Raising a lower bound with T1 and T2 operators, a few at a time: 4 electrons in 4 orbitals of the cation C=B[CH2+] with its C3–H7 bond stretched to 1.25 Å

The cation C₂H₄B⁺ (SMILES C=B[CH2+], with its heavy atoms numbered from the left), with its C3–H7 bond stretched from 1.09 to 1.25 Å. Bond lengths in Å: C1–B, B–C3 1.43. We keep 4 electrons in 4 localized RHF/def2-SVP orbitals, and freeze the other 16. Filled in the mean field: 1 = σ(B–C3), 2 = π(C1–B–C3). Empty: 3 = π*(C1–B), 4 = σ*(B–C3).

Let a_p and b_p remove an up and a down electron from orbital p, and E_pq = a_p†a_q + b_p†b_q. Then H = Σ h_pq E_pq + ½ Σ (pq|rs) (E_pq E_rs − δ_qr E_ps) is defined by these rounded integrals, with h_pq = h_qp and (pq|rs) = (qp|rs) = (rs|pq). Any others are set to zero. That can drop small repulsion integrals. With that and the rounding, this H is only a model of the active space. Energies are in millihartree.
h11 = −2520, h22 = −1706, h33 = −1255, h44 = −1317, h14 = 38, h23 = 200
(11|11) = 710, (11|22) = 400, (11|33) = 299, (11|44) = 633, (22|22) = 364, (22|33) = 361, (22|44) = 395, (33|33) = 507, (33|44) = 306, (44|44) = 614
(12|12) = 42, (13|13) = 17, (14|14) = 128, (23|23) = 95, (24|24) = 21, (34|34) = 14
(11|14) = −55, (11|23) = −103, (22|14) = 13, (22|23) = −20, (33|14) = 41, (33|23) = 87, (44|14) = −44, (44|23) = −93
(12|13) = −26, (12|24) = 9, (12|34) = −16, (13|24) = −11, (13|34) = 13, (14|23) = −6, (24|34) = −15

E₀ is the lowest energy of this finite-basis H for N↑ = 2 up and N↓ = 2 down electrons. Write u_p = a_p†a_p and d_p = b_p†b_p for the occupations. ⟨H⟩ is linear in the moments, the expectation values of normal-ordered products, which make up the reduced density matrices (RDMs). As H is real, we can take the state to be real, so that a product and its adjoint have the same moment. We also average every state over exchanging up and down, so that ⟨d1⟩ = ⟨u1⟩ and so on. Minimizing ⟨H⟩ over all values of the moments that meet a chosen set of necessary conditions is a semidefinite program, and gives a lower bound (the variational 2-RDM method, or bootstrap).

The N-representability conditions that we impose are:
- Sum rules: ⟨(N↑ − 2)X⟩ = ⟨(N↓ − 2)X⟩ = 0, where X is 1, a_p†a_q or b_p†b_q.
- The square O†O has ⟨O†O⟩ ≥ 0 for every real combination O of the operators in a chosen basis, so that their moment matrix ⟨A†B⟩ is positive semidefinite. It has a block for each way of changing N↑ and N↓, up to exchanging them: a†a (with b†b and 1), a†b, aa, ba, a†a†, a†b†, a and a†. Complete blocks give the P (pair), Q (hole pair) and G (particle–hole) conditions.

For a cubic operator O, the three-body terms cancel in the anticommutator {O†, O} = O†O + OO†, which we take as its square. So ⟨{O†, O}⟩ ≥ 0 is one more condition on the same moments (Erdahl). Cubic operators in the basis get blocks of their own, with entries ⟨{A†, B}⟩. The blocks are a†aa (with b†ba) and b†aa, which if complete give the T2 condition, and aaa and baa, which give T1.

This H is small enough to diagonalize, so we do that first. To make a trial state, we take the main kets of the exact lowest state, and optimize and round their amplitudes. This trial state, which we don't normalize, gives an upper bound. In its kets, pq creates the singlet pair a_p†b_q† + a_q†b_p†, and pp creates a_p†b_p†.
ψ = 1000|11 22⟩ − 148|11 33⟩ − 55|22 44⟩ + 41|11 23⟩ + 11|13 24⟩ − 9|11 44⟩ + 8|33 44⟩ − 6|22 33⟩ + 5|14 23⟩ + 4|14 33⟩ − 2|23 44⟩
Its energy is U ≈ −5883.705, and its correlation energy, counted from its first ket, is 22. The orbitals hold 1.99, 1.95, 0.05 and 0.01 electrons. By the gap we mean U minus the lower bound, and by a gain or loss a rise or fall of the lower bound. We also use E₀ to judge our progress and decide when to stop.

We start with every linear and quadratic operator in the basis. The bound is then −5884.557.

At each step we look for single operators or small groups that would rule out the current minimizer, and shortlist them, mainly by cheap estimates that use ψ. We try each candidate by solving again, and keep the one that raises the bound most per operator. Those that we show or work through are picked afterwards: the winner, and a sample that favours large gains and violations. Choices are made before rounding, and ties or very near ties are broken arbitrarily. Gains, losses and computed bounds follow from the rounded gaps, so a very small gain or loss shows as zero. Moments, matrix entries, weights and other diagnostics are each rounded from unrounded values, so they can disagree in the last digits, or show as zero when small. Numbers are computed in floating point unless they are called proved. Proved bounds are rounded outwards, and the windows between them come from the printed numbers, as do percentages. By the minimizer we mean the optimal moments, taken near their analytic centre if they aren't unique.

If a square averages to −v at the minimizer, forcing it up to zero should raise the bound by about kv²/2, where k is its stiffness. A new operator often gains more than that, since it allows other squares too. One extra solve gives the stiffness of every square: 1/k = gᵀ(∇²Φ)⁻¹g, where g is the gradient of that average with respect to the independent moments, and Φ = −μ Σ log det is the interior-point solver's barrier, summed over the blocks and scalar inequalities, at the central path's point with μ = gap/200.

Step 1. The gap is 0.852. We try 22 candidates, and show 9.
(a) The minimizer has ⟨u3d4⟩ = 0.0014 (0.0002 in ψ). For A = b4†a3a2 and B = b2†a4a3,
⟨{A†, A}⟩ = ⟨u4⟩ + ⟨u2u3⟩ − ⟨u2d4⟩ − ⟨u3d4⟩ = 0
⟨{A†, B}⟩ = ⟨a2†b2†b4a4⟩ = −0.013, ⟨{B†, B}⟩ = ⟨u2⟩ − ⟨u2d3⟩ − ⟨u2d4⟩ + ⟨u3u4⟩ = 0.97
So O = A + 0.01B has ⟨{O†, O}⟩ = −0.00016, against 0.000035 in ψ.
Adding b2†a4a3 and b4†a3a2 would give the enlarged matrix the lowest eigenvalue −0.00019, whose eigenvector's square has stiffness 13000000, which suggests a gain of 0.23. They gain 0.145, though neither helps alone.
(b) The minimizer has ⟨u3d4⟩ = 0.0014 (0.0002 in ψ) and ⟨a3†b3†b4a4⟩ = 0.0028 (0.0016 in ψ; coefficient 28 in ⟨H⟩, counting every term with this moment). For A = b4†a4a1, B = b4†a3a2 and C = b3†a4a2,
⟨{A†, A}⟩ = ⟨u4⟩ + ⟨u1u4⟩ − ⟨u1d4⟩ − ⟨u4d4⟩ = 0
⟨{A†, B}⟩ = ⟨a1†a4†a3a2⟩ = 0, ⟨{B†, B}⟩ = ⟨u4⟩ + ⟨u2u3⟩ − ⟨u2d4⟩ − ⟨u3d4⟩ = 0
⟨{A†, C}⟩ = −⟨a1†b3†b4a2⟩ = −0.0028, ⟨{B†, C}⟩ = −⟨a3†b3†b4a4⟩ = −0.0028, ⟨{C†, C}⟩ = ⟨u3⟩ + ⟨u2u4⟩ − ⟨u2d3⟩ − ⟨u3d4⟩ = 0.023
So O = A + B + 0.2C has ⟨{O†, O}⟩ = −0.0013, against 0.00013 in ψ.
Adding b3†a4a2, b4†a4a1 and b4†a3a2 would give eigenvalue −0.00066 and stiffness 3800000, so we expect 0.83. They gain 0.589, though none of them helps alone.
(c) The minimizer has ⟨u2d4⟩ = 0.0021 (0.0031 in ψ) and ⟨u4⟩ = 0.00349 (0.00328 in ψ). For A = b4a4a1, B = b4a3a2 and C = b3a3a1,
⟨{A†, A}⟩ = 1 − ⟨u1⟩ − 2⟨u4⟩ + ⟨u1u4⟩ + ⟨u1d4⟩ + ⟨u4d4⟩ = 0
⟨{A†, B}⟩ = ⟨a1†a4†a3a2⟩ = 0, ⟨{B†, B}⟩ = 1 − ⟨u2⟩ − ⟨u3⟩ − ⟨u4⟩ + ⟨u2u3⟩ + ⟨u2d4⟩ + ⟨u3d4⟩ = 0
⟨{A†, C}⟩ = ⟨a3†b3†b4a4⟩ = 0.0028, ⟨{B†, C}⟩ = ⟨a1†b3†b4a2⟩ = 0.0028, ⟨{C†, C}⟩ = 1 − ⟨u1⟩ − 2⟨u3⟩ + ⟨u1u3⟩ + ⟨u1d3⟩ + ⟨u3d3⟩ = 0.023
So O = A + B − 0.2C has ⟨{O†, O}⟩ = −0.0013, against 0.00013 in ψ.
Adding b3a3a1, b4a4a1 and b4a3a2 would give eigenvalue −0.00066 and stiffness 3800000, so we expect 0.83. They gain 0.589, though none of them helps alone.
Gains from other candidates: a1†a3a2 and b4†b3a3 → 0.242; a4†a3a2, b1†b2a2 and b3†b4a2 → 0.575; b1†a4a2, b2†a4a1 and b2†a3a2 → 0.416; b2a2a1, b3a3a1 and b4a3a2 → 0.347; b1a3a1, b2a4a1 and b2a3a2 → 0.416; b3a3a1 and b4a4a1 → 0.210.
We keep b3†a4a2, b4†a4a1 and b4†a3a2.

Step 2. The gap is 0.263. We try 22 candidates, and show 10.
(a) The minimizer has ⟨a1†b1†b2a2⟩ = 0.0020 (0.0013 in ψ; coefficient 84 in ⟨H⟩). For A = b1a4a1 and B = b2a4a2,
⟨{A†, A}⟩ = 1 − 2⟨u1⟩ − ⟨u4⟩ + ⟨u1u4⟩ + ⟨u1d1⟩ + ⟨u1d4⟩ = −0.00001
⟨{A†, B}⟩ = ⟨a1†b1†b2a2⟩ = 0.0020, ⟨{B†, B}⟩ = 1 − 2⟨u2⟩ − ⟨u4⟩ + ⟨u2u4⟩ + ⟨u2d2⟩ + ⟨u2d4⟩ = 0.024
So O = A − 0.1B has ⟨{O†, O}⟩ = −0.00017, against 0.000087 in ψ.
Adding b1a4a1 and b2a4a2 would give eigenvalue −0.00018 and stiffness 3100000, so we expect 0.050. They gain 0.030, and separately they gain 0.000 and 0.000.
(b) The minimizer has ⟨a1†b3†b4a2⟩ = 0.0027 (0.0022 in ψ; coefficient −64 in ⟨H⟩). For A = b4†a4a1, B = b3†a4a2 and C = b2†a4a3,
⟨{A†, A}⟩ = ⟨u4⟩ + ⟨u1u4⟩ − ⟨u1d4⟩ − ⟨u4d4⟩ = 0.00030
⟨{A†, B}⟩ = −⟨a1†b3†b4a2⟩ = −0.00266, ⟨{B†, B}⟩ = ⟨u3⟩ + ⟨u2u4⟩ − ⟨u2d3⟩ − ⟨u3d4⟩ = 0.0238
⟨{A†, C}⟩ = −⟨a1†b2†b4a3⟩ = −0.0137, ⟨{B†, C}⟩ = −⟨a2†b2†b3a3⟩ = 0.1455, ⟨{C†, C}⟩ = ⟨u2⟩ − ⟨u2d3⟩ − ⟨u2d4⟩ + ⟨u3u4⟩ = 0.97
So O = A + 0.3B − 0.03C has ⟨{O†, O}⟩ = −0.000078, against 0.000040 in ψ.
Adding b2†a4a3 would give eigenvalue −0.00011 and stiffness 2900000, so we expect 0.018. It gains 0.053.
Gains from other candidates: b4†b1a4 → 0.000; b1†a3a1, b1†a4a2 and b2†a3a2 → 0.025; b1†a3a2 → 0.004; b2†a2a1, b2†a4a3 and b3†a3a1 → 0.127; b2†a2a1 and b3†a3a1 → 0.045; b4†a4a2 → 0.002; b1a3a1, b2a4a1 and b1a4a2 → 0.025; b4a3a1 → 0.002.
We keep b2†a4a3, which takes two electrons from π*(C1–B) and σ*(B–C3) and puts one into π(C1–B–C3).

Step 3. The gap is 0.210. We try 22 candidates, and show 10.
(a) For A = b1†a3a2,
⟨{A†, A}⟩ = ⟨u1⟩ − ⟨u1d2⟩ − ⟨u1d3⟩ + ⟨u2u3⟩ = −0.000062
So O = A has ⟨{O†, O}⟩ = −0.000062, against 0.00011 in ψ.
Adding b1†a3a2 would give eigenvalue −0.000065 and stiffness 3400000, so we expect 0.007. It gains 0.009.
(b) For A = b4†b1a4,
⟨{A†, A}⟩ = ⟨u4⟩ − ⟨u1u4⟩ + ⟨u1d4⟩ − ⟨u4d4⟩ = −0.00007
So O = A has ⟨{O†, O}⟩ = −0.000070, against 0.00015 in ψ.
Adding b4†b1a4 would give eigenvalue −0.000073 and stiffness 4000000, so we expect 0.011. It gains 0.006.
(c) The minimizer has ⟨u3d4⟩ = 0.0006 (0.0002 in ψ) and ⟨u2u4⟩ = 0.00266 (0.00297 in ψ). For A = b2†a4a2, B = b4†a3a2, C = b4†a4a1 and D = b2†a4a3,
⟨{A†, A}⟩ = ⟨u2⟩ + ⟨u2u4⟩ − ⟨u2d2⟩ − ⟨u2d4⟩ = 0.00177
⟨{A†, B}⟩ = −⟨a2†b3†b4a4⟩ = 0.00039, ⟨{B†, B}⟩ = ⟨u4⟩ + ⟨u2u3⟩ − ⟨u2d4⟩ − ⟨u3d4⟩ = 0.00017
⟨{A†, C}⟩ = −⟨a1†b2†b4a2⟩ = 0.00062, ⟨{B†, C}⟩ = ⟨a1†a4†a3a2⟩ = 0.00020, ⟨{C†, C}⟩ = ⟨u4⟩ + ⟨u1u4⟩ − ⟨u1d4⟩ − ⟨u4d4⟩ = 0.00025
⟨{A†, D}⟩ = −⟨d2a2†a3⟩ + ⟨u4a2†a3⟩ = −0.0406, ⟨{B†, D}⟩ = ⟨a2†b2†b4a4⟩ = −0.0114, ⟨{C†, D}⟩ = −⟨a1†b2†b4a3⟩ = −0.0122, ⟨{D†, D}⟩ = ⟨u2⟩ − ⟨u2d3⟩ − ⟨u2d4⟩ + ⟨u3u4⟩ = 0.97
So O = A + B − 0.9C + 0.04D has ⟨{O†, O}⟩ = −0.00028, against 0.000055 in ψ.
Adding b2†a4a2 would give eigenvalue −0.00011 and stiffness 2400000, so we expect 0.015. It gains 0.029.
Gains from other candidates: b3†b4a1 → 0.000; b2†a2a1 → 0.007; b2†a2a1 and b3†a3a1 → 0.074; b2†a3a1 and b3†a3a1 → 0.033; b4†a4a2 → 0.002; b4a2a1 → 0.001; b1a4a1 and b2a4a2 → 0.032.
We keep b2†a2a1 and b3†a3a1.

The dual solution is a certificate: it writes ⟨H⟩ as the bound plus nonnegative terms, such as weighted squares. A term's slack is its value in ψ, so the slacks add up to the gap and show where the bound, or ψ, falls short. In a tight certificate, an operator's square can therefore have a large weight only if the operator nearly annihilates ψ. A certificate's split into squares isn't unique, so squares that we quote in different places can come from different splits.

Step 4. The gap is 0.136. We try 22 candidates, and show 7.
Slack in each block or other part of the certificate, leaving out any that rounds to zero: a†a 0.039, a†b 0.018, ba 0.051, a†b† 0.023, b†aa 0.005.
Terms with most slack, taking at most one from each block: the square of b4a1 − b1a4 − 0.56 b3a2 + 0.56 b2a3 with weight 162 has 0.021; the square of a1†a4 + b1†b4 + 0.19 u3 − 0.29 + … with weight 525 has 0.020.
The minimizer has ⟨a1†b1†b2a2⟩ = 0.00157 (0.00134 in ψ; coefficient 84 in ⟨H⟩). For A = b1a4a1, B = b2a4a2 and C = b3a4a3,
⟨{A†, A}⟩ = 1 − 2⟨u1⟩ − ⟨u4⟩ + ⟨u1u4⟩ + ⟨u1d1⟩ + ⟨u1d4⟩ = −0.00002
⟨{A†, B}⟩ = ⟨a1†b1†b2a2⟩ = 0.00157, ⟨{B†, B}⟩ = 1 − 2⟨u2⟩ − ⟨u4⟩ + ⟨u2u4⟩ + ⟨u2d2⟩ + ⟨u2d4⟩ = 0.0241
⟨{A†, C}⟩ = ⟨a1†b1†b3a3⟩ = −0.0071, ⟨{B†, C}⟩ = ⟨a2†b2†b3a3⟩ = −0.145, ⟨{C†, C}⟩ = 1 − 2⟨u3⟩ − ⟨u4⟩ + ⟨u3u4⟩ + ⟨u3d3⟩ + ⟨u3d4⟩ = 0.97
So O = A − 0.2B − 0.02C has ⟨{O†, O}⟩ = −0.00017, against 0.000017 in ψ.
Adding b1a4a1, b2a4a2 and b3a4a3 would give eigenvalue −0.00017 and stiffness 2000000, so we expect 0.029. They gain 0.016, and separately they gain 0.001, 0.000 and 0.000.
Other candidates:
add | lowest eigenvector of the enlarged matrix | eigenvalue −v | eigenvector's square in ψ | k | kv²/2 | gain
b1†a4a1 | 0.6 b4†a4a1 + 0.5 b4†a3a2 − 0.4 b2†a2a1 + 0.3 b1†a4a1 + … | −0.000024 | 0.000011 | 5900000 | 0.002 | 0.007
b1†a3a2 | b1†a3a2 − 0.2 b4†a3a2 + 0.1 b3†a3a1 − 0.06 b2†a2a1 + … | −0.000087 | 0.000073 | 5300000 | 0.020 | 0.017
b2†a4a2 | 0.7 b4†a4a1 − 0.6 b2†a4a2 − 0.2 b2†a2a1 + 0.2 b3†a4a2 + … | −0.000078 | 0.000017 | 920000 | 0.003 | 0.005
b4†a4a2 | b4†a4a2 | −0.000031 | 0.000064 | 600000 | <0.001 | 0.000
b1a3a1, b2a4a1, b1a4a2 | 0.8 b1a4a2 + 0.5 b2a4a1 − 0.09 b1a3a1 | −0.00013 | 0.000059 | 1300000 | 0.011 | 0.011
b1a4a1, b2a4a2 | b1a4a1 − 0.06 b2a4a2 | −0.00013 | 0.000041 | 3100000 | 0.026 | 0.012
We keep b1†a3a2, which takes two electrons from π(C1–B–C3) and π*(C1–B) and puts one into σ(B–C3). Since b1†a3a2 puts an electron into the nearly full σ(B–C3), and its adjoint puts an electron into the nearly full π(C1–B–C3), both nearly annihilate ψ, and its square averages to only 0.0001 there. The new certificate has b1†a3a2 in the square of b1†a3a2 − 0.99 b4†a3a2 + 0.22 b3†a3a1 + 0.03 b2†a2a1 + …, with weight 222, and its cross terms with b1†a3a2 supply −87 of the coefficient −104 of ⟨a1†b1†b3a2⟩ in ⟨H⟩.

Step 5. The gap is 0.119. We try 22 candidates, and show 6.
add | eigenvector | −v | in ψ | k | kv²/2 | gain
b1†a2a1, b1†a3a1, b2†a3a2 | 0.7 b1†a3a1 + 0.7 b1†a2a1 − 0.2 b2†a3a2 | −0.00013 | 0.000065 | 720000 | 0.006 | 0.003
b1†a4a1 | 0.7 b1†a3a2 − 0.5 b1†a4a1 + 0.3 b3†a3a1 + 0.3 b2†a2a1 + … | −0.000050 | 0.0000075 | 7500000 | 0.009 | 0.016
b2†a4a2 | 0.7 b2†a4a2 − 0.6 b4†a4a1 + 0.3 b1†a3a2 − 0.2 b3†a4a2 + … | −0.00011 | 0.000018 | 1100000 | 0.007 | 0.012
b3†a2a1 | 0.6 b2†a2a1 − 0.6 b1†a3a2 − 0.5 b3†a3a1 + 0.04 b3†a2a1 + … | −0.000095 | 0.000011 | 3700000 | 0.017 | 0.008
b1a4a1, b1a3a2 | 0.9 b1a4a1 − 0.5 b1a3a2 | −0.000024 | 0.0000073 | 20000000 | 0.006 | 0.006
b1a4a1, b2a4a2, b3a4a3 | b1a4a1 − 0.2 b2a4a2 − 0.019 b3a4a3 | −0.000063 | 0.0000016 | 2500000 | 0.005 | 0.006
We keep b1†a4a1, which takes two electrons from σ(B–C3) and σ*(B–C3) and puts one into σ(B–C3). The new certificate has b1†a4a1 in the square of b1†a3a2 − 0.91 b4†a4a1 − 0.63 b1†a4a1 − 0.25 b3†a4a2 + 0.021 b2†a4a3 + …, with weight 313, and its cross terms with b1†a4a1 supply −89 of the coefficient −104 of ⟨a1†b2†b1a3⟩ in ⟨H⟩.

Step 6. The gap is 0.103. We try 22 candidates, and show 7.
add | eigenvector | −v | in ψ | k | kv²/2 | gain
a2†a3a1, b1†b4a1, b2†b3a1 | b1†b4a1 − 0.05 a2†a3a1 + 0.05 b2†b3a1 | −0.00012 | 0.000057 | 2000000 | 0.014 | 0.010
b2†a4a2 | 0.7 b2†a4a2 − 0.5 b4†a4a1 − 0.3 b1†a4a1 + 0.3 b1†a3a2 + … | −0.000088 | 0.000030 | 1400000 | 0.005 | 0.015
b3†a2a1 | 0.6 b1†a3a2 + 0.6 b3†a3a1 − 0.5 b2†a2a1 − 0.04 b3†a2a1 + … | −0.00010 | 0.000006 | 6100000 | 0.031 | 0.013
b4†a3a1, b4†a4a2, b4†a4a3 | 0.8 b4†a4a2 + 0.6 b4†a4a3 − 0.07 b4†a3a1 | −0.00012 | 0.000057 | 610000 | 0.004 | 0.009
b4a2a1, b3a4a1, b4a4a2 | 0.8 b4a2a1 − 0.6 b3a4a1 + 0.08 b4a4a2 | −0.00013 | 0.000034 | 1500000 | 0.013 | 0.019
b1a4a2 | b1a4a2 | −0.0000090 | 0.000064 | 960000 | <0.001 | 0.000
b1a4a2, b1a4a3 | 0.8 b1a4a2 − 0.6 b1a4a3 | −0.00011 | 0.000031 | 1200000 | 0.007 | 0.003
We keep b2†a4a2, which takes two electrons from π(C1–B–C3) and σ*(B–C3) and puts one into π(C1–B–C3). To see why b2†a4a2 and b2†a4a3 go together, note that (b2†a4a2)†|11 23⟩ = −(b2†a4a3)†|11 22⟩. These kets have amplitudes 41 and 1000 in ψ, so they cancel in the adjoint of b2†a4a2 + 0.041 b2†a4a3. Its square averages to 0.000053 in ψ, against 0.0017 for b2†a4a2 alone. The new certificate has b2†a4a2 in the square of b4†a3a2 + 0.51 b2†a4a2 + 0.45 b1†a3a2 + 0.13 b2†a2a1 + 0.03 b2†a4a3 + …, with weight 364, and its cross terms with b2†a4a2 supply 50 of the coefficient 52 of ⟨d2a1†a4⟩ in ⟨H⟩.

Step 7. The gap is 0.088. We try 22 candidates, and show 8.
add | eigenvector | −v | in ψ | k | kv²/2 | gain
b2†a3a2, b4†a4a3 | 0.9 b4†a4a3 − 0.4 b2†a3a2 | −0.000050 | 0.000013 | 1800000 | 0.002 | 0.003
b3†a2a1 | 0.6 b3†a3a1 − 0.5 b2†a2a1 + 0.5 b1†a3a2 − 0.05 b3†a2a1 + … | −0.00011 | 0.000002 | 4500000 | 0.027 | 0.025
b3†a4a3 | 0.6 b3†a4a3 − 0.6 b2†a4a2 + 0.3 b1†a3a2 − 0.3 b2†a2a1 + … | −0.000056 | 0.000026 | 3200000 | 0.005 | 0.008
b4a2a1, b2a4a1 | 0.9 b4a2a1 − 0.4 b2a4a1 | −0.000050 | 0.000013 | 1800000 | 0.002 | 0.003
b4a2a1, b2a4a1, b4a4a2 | 0.9 b4a2a1 − 0.4 b2a4a1 + 0.03 b4a4a2 | −0.000074 | 0.0000055 | 1700000 | 0.005 | 0.005
b4a2a1, b3a4a1, b4a4a2 | 0.8 b4a2a1 − 0.6 b3a4a1 + 0.08 b4a4a2 | −0.00012 | 0.000033 | 1800000 | 0.013 | 0.017
b4a2a1, b2a3a2 | 0.9 b4a2a1 − 0.5 b2a3a2 | −0.000041 | 0.000015 | 3900000 | 0.003 | 0.005
b4a3a1, b4a4a2 | b4a3a1 − 0.05 b4a4a2 | −0.000039 | 0.000028 | 1400000 | 0.001 | 0.001
We keep b3†a2a1, which takes two electrons from σ(B–C3) and π(C1–B–C3) and puts one into π*(C1–B). Note that b2†a2a1|11 23⟩ = −b3†a2a1|11 22⟩. These kets have amplitudes 41 and 1000 in ψ, so they cancel in b2†a2a1 + 0.041 b3†a2a1. Its square averages to 0.000071 in ψ, against 0.0017 for b2†a2a1 alone. The new certificate has b3†a2a1 in the square of b4†a3a2 + 0.63 b2†a2a1 + 0.62 b1†a4a1 + 0.05 b3†a2a1 + …, with weight 157, and its cross terms with b3†a2a1 supply −10 of the coefficient −44 of ⟨a1†b2†b4a3⟩ in ⟨H⟩.

Step 8. The gap is 0.063. We try 22 candidates, and show 8.
Terms with most slack: the square of b3a3 + 0.51 b4a4 + 0.46 b3a2 + 0.46 b2a3 + … with weight 361 has 0.015; the square of a2†b3 − 0.94 a1†b4 + 0.29 a4†b4 − 0.16 a3†b2 + … with weight 150 has 0.012.
add | eigenvector | −v | in ψ | k | kv²/2 | gain
b2†a3a1 | 0.5 b1†a3a2 + 0.5 b3†a3a1 + 0.4 b1†a4a1 + 0.2 b2†a3a1 + … | −0.000048 | 0.0000063 | 2100000 | 0.002 | 0.005
b3†a3a2, b4†a3a1, b4†a4a3 | 0.8 b4†a4a3 − 0.6 b3†a3a2 − 0.08 b4†a3a1 | −0.00011 | 0.000031 | 2500000 | 0.015 | 0.013
b3†a3a2, b4†a4a2 | 0.9 b4†a4a2 + 0.4 b3†a3a2 | −0.000042 | 0.000013 | 4400000 | 0.004 | 0.003
b3†a3a2, b4†a4a2, b4†a4a3 | 0.8 b4†a4a2 + 0.4 b3†a3a2 − 0.4 b4†a4a3 | −0.000062 | 0.000012 | 4000000 | 0.008 | 0.005
b3†a4a3 | 0.5 b3†a4a3 − 0.5 b4†a3a2 − 0.4 b2†a4a2 − 0.3 b3†a3a1 + … | −0.000022 | 0.0000053 | 5800000 | 0.001 | 0.004
b4a2a1, b3a4a1, b4a4a2 | 0.8 b4a2a1 − 0.6 b3a4a1 + 0.08 b4a4a2 | −0.00011 | 0.000031 | 2500000 | 0.015 | 0.013
b4a3a1, b3a4a1 | 0.9 b4a3a1 − 0.4 b3a4a1 | −0.000042 | 0.000013 | 4400000 | 0.004 | 0.003
b1a4a2, b1a4a3 | 0.7 b1a4a3 − 0.7 b1a4a2 | −0.000077 | 0.000032 | 2400000 | 0.007 | 0.003
We keep b2†a3a1, which takes two electrons from σ(B–C3) and π*(C1–B) and puts one into π(C1–B–C3). The new certificate has b2†a3a1 in the square of b4†a4a1 + 0.44 b1†a3a2 + 0.44 b1†a4a1 + 0.18 b2†a3a1 + …, with weight 317, and its cross terms with b2†a3a1 supply −48 of the coefficient −64 of ⟨a1†b3†b4a2⟩ in ⟨H⟩.

Step 9. The gap is 0.058. We try 22 candidates, and show 6.
Slack by part: a†a 0.021, a†b 0.008, ba 0.020, a†b† 0.007, b†aa 0.002.
add | eigenvector | −v | in ψ | k | kv²/2 | gain
b1†a4a2, b4†a4a3 | b4†a4a3 + 0.04 b1†a4a2 | −0.000020 | 0.000032 | 3100000 | 0.001 | 0.001
b3†a4a3 | 0.7 b1†a4a1 − 0.6 b3†a4a3 + 0.3 b4†a4a1 + 0.2 b4†a3a2 + … | −0.000032 | 0.0000005 | 2100000 | 0.001 | 0.005
b4a2a1, b1a3a1 | b4a2a1 − 0.04 b1a3a1 | −0.000020 | 0.000032 | 3100000 | 0.001 | 0.001
b4a2a1, b3a4a1, b4a4a2 | 0.8 b4a2a1 − 0.6 b3a4a1 + 0.08 b4a4a2 | −0.000079 | 0.000033 | 3700000 | 0.012 | 0.009
b4a3a1, b3a4a1 | 0.9 b4a3a1 − 0.4 b3a4a1 | −0.000022 | 0.000013 | 4100000 | 0.001 | 0.001
b1a4a2, b1a4a3 | 0.7 b1a4a2 − 0.7 b1a4a3 | −0.000057 | 0.000031 | 2700000 | 0.004 | 0.002
We keep b3†a4a3, which takes two electrons from π*(C1–B) and σ*(B–C3) and puts one into π*(C1–B).

With 12 operators added, the bound is −5883.758 and the gap is 0.053. We stop here, because little is left to gain in this way.

To judge what completing one block would gain, we can add up kv²/2 over the negative eigenvectors that it would have at the last minimizer:
block | lowest eigenvalue | Σ kv²/2 | gain
a†aa | −0.00020 | 0.15 | 0.052
b†aa | −0.00015 | 0.038 | 0.027
aaa | 0 | 0 | 0.000
baa | −0.00015 | 0.038 | 0.027
Completing every cubic block would leave a gap of 0.001.

Call an orbital full if it holds over 1.5 electrons in ψ, empty if under 0.5, and otherwise half-full. This is what the bound loses when a whole class of operators is taken out of the basis, leaving aside the constant and any linear operators:
takes electrons from | puts them into | operators | loss
empty, full | full | 4 | 0.068
full, full | full | 1 | 0.005
empty, empty | full | 1 | 0.014
full, full | empty | 1 | 0.011
empty, full | empty | 4 | 0.080
empty, empty | empty | 1 | 0.005

The sum-of-squares certificate for the conditions that we chose, rounded to rational numbers and verified in exact arithmetic, proves E₀ ≥ −5883.758. These are some of its main squares:
weight | operator | slack
1006 | b1†b4 + 0.22 a1†a4 + 0.05 a4†a1 + 0.04 + … | 0.006
390 | b3a3 + 0.49 b4a4 + 0.39 b3a2 + 0.39 b2a3 + … | 0.016
159 | a2†b3 − 0.92 a1†b4 − 0.17 a2†b2 − 0.16 a3†b2 + … | 0.008
818 | b1†a3a2 − 0.61 b1†a4a1 − 0.2 b4†a4a1 + 0.13 b2†a4a2 + … | 0.001
623 | b4†a3a2 + 0.73 b4†a4a1 + 0.29 b3†a4a2 − 0.2 b3†a4a3 + … | <0.0001
150 | b1†a4a1 + 0.81 b3†a3a1 − 0.61 b2†a2a1 + 0.4 b4†a4a1 + … | 0.001
Since b4†a3a2 takes an electron from the nearly empty π*(C1–B), and its adjoint takes an electron from the nearly empty σ*(B–C3), both nearly annihilate ψ, and its square averages to only 0.0001 there.

With the trial state, we have proved −5883.758 ≤ E₀ ≤ −5883.704, a window of 0.054, or 0.25% of ψ's correlation energy. Our earlier diagonalization gave E₀ ≈ −5883.706, so the lower bound is off by 0.052 and the upper by 0.002.